Three spin-½ fermions on a ring with a sideways force

Three spin-½ fermions (ħ = m = 1) move in the continuum on a ring of circumference 4, with −2 ≤ x ≤ 2, in the potential v(x) = −cos(πx/2). They have the Rydberg-dressed repulsion w(r) = 2/[1 + r⁶] along the chord r = (4/π)|sin(πΔx/4)|. E is the lowest doublet without flux. What does a flux Φ of half a quantum do?

Bounds, including those on w and one-particle levels, are rounded outwards (lower ones down, upper ones up). Tabulated gaps come from the printed numbers.

The lowest one-particle levels are:
Φ | orbital | free wavenumber | energy to first order in v | certified at least
0 | 1 | 0 | 0 + 0 | −0.330
0 | 2, 3 | ±(1/2)π | 1.234 + 0 ± 0 | 1.166, 1.494
0 | 4, 5 | ±π | 4.935 + 0 ± 0 | 4.961, 4.962
½ | 1, 2 | ±(1/4)π | 0.308 + 0 ± 0.500 | −0.275, 0.686
½ | 3, 4 | ±(3/4)π | 2.776 + 0 ± 0 | 2.807, 2.846
Dropping w gives E ≥ −2 × 0.330 + 1.166 = 0.506, and w ≥ w(4/π) ≥ 0.380 for each of three pairs raises that to 1.646.

A preliminary trial state gives E ≤ 4.04. Bazley's inequality w ≥ P[P(w + c)⁻¹P]⁻¹P − c holds for any projection P and shift c > 0. If P keeps the orbital products with energy under the cutoff 4.04 + 3c, all others stay at or above 4.04, and a finite matrix gives the bound. Projected singly, the pairs in the orbitals (1,1,2), even or odd under exchange, would trade means for harmonic means:
pair | number | ⟨w⟩ | 1/⟨1/(w + 0.02)⟩ − 0.02
(1,1) even | 1 | 1.537 | 1.169
(1,2) odd | 1.5 | 1.327 − 0.370 ≈ 0.957 | 0.698
(1,2) even | 0.5 | 1.327 + 0.370 ≈ 1.697 | 1.462
First order is about 0.506 + 1.537 + 1.5 × 0.957 + 0.5 × 1.697 ≈ 4.327. The cutoff 4.1 keeps seven doublets and gives 3.645. The best trial state's main configurations in the first eight orbitals have these uncertified weights.
orbitals | energy | in that matrix's lowest state | in the best trial state
(1,1,2) | −2 × 0.330 + 1.166 = 0.506 | 0.8916 | 0.8971
(1,2,3) | −0.330 + 1.166 + 1.494 = 2.330 | 0.1084 | 0.0836
(1,1,4) | −2 × 0.330 + 4.961 = 4.301 | left out | 0.0090
(1,2,5) | −0.330 + 1.166 + 4.962 = 5.798 | left out | 0.0046
(2,3,3) | 1.166 + 2 × 1.494 = 4.154 | left out | 0.0033
(1,3,4) | −0.330 + 1.494 + 4.961 = 6.125 | left out | 0.0018
all others | – | under 0.0005 | 0.0006

Rayleigh–Ritz gives upper bounds, and gaps are relative to w's effect, 3.52.
c | cutoff | states | lower | upper | gap | time
0.02 | 4.1 | 7 | 3.64 | 4.13 | 14% | 30 ms
1 | 7.04 | 18 | 4.013 | 4.035 | 0.63% | 30 ms
3 | 13.04 | 48 | 4.0265 | 4.0318 | 0.15% | 30 ms
7 | 25.04 | 128 | 4.02991 | 4.03069 | 0.022% | 50 ms
15 | 49.04 | 338 | 4.030454 | 4.030482 | 0.00080% | 0.10 s
30 | 94.04 | 930 | 4.0304734 | 4.0304745 | 3.1×10⁻⁵% | 0.74 s
So 4.0304734 ≤ E ≤ 4.0304745. Even without w, the enclosures of the orbital energies would leave a gap of 4.8×10⁻⁷. The trial state has ⟨Σw⟩ ≈ 3.29 and largest natural occupations 1.966, 0.995, 0.032, 0.005.

The same method encloses the other states.
state | bound without w | main orbitals and weight | lower | upper | minus E
lowest quartet at Φ = 0 | 2.330 | (1,2,3), 99% | 5.2157211 | 5.2157227 | [1.1852466, 1.1852493]
lowest doublet at Φ = ½ | 0.136 | (1,1,2), 94% | 3.5392346 | 3.5392356 | [−0.4912399, −0.4912378]
lowest quartet at Φ = ½ | 3.218 | (1,2,3), 99% | 6.1204127 | 6.1204143 | [2.0899382, 2.0899409]
The flux lowers the ground state by between 0.4912378 and 0.4912399. The ground state is a doublet at both fluxes.

Other repulsions give:
w | ground state at Φ = 0 | at Φ = ½ | shift
0.2/[1 + r⁶] | doublet [0.88586, 0.88587] | doublet [0.49813, 0.49814] | [−0.38774, −0.38772]
0.5/[1 + r⁶] | doublet [1.44129, 1.44130] | doublet [1.02847, 1.02848] | [−0.41283, −0.41281]
1/[1 + r⁶] | doublet [2.33606, 2.33608] | doublet [1.88872, 1.88874] | [−0.44736, −0.44732]
3/[1 + r⁶] | doublet [5.62699, 5.62701] | doublet [5.12309, 5.12312] | [−0.50392, −0.50387]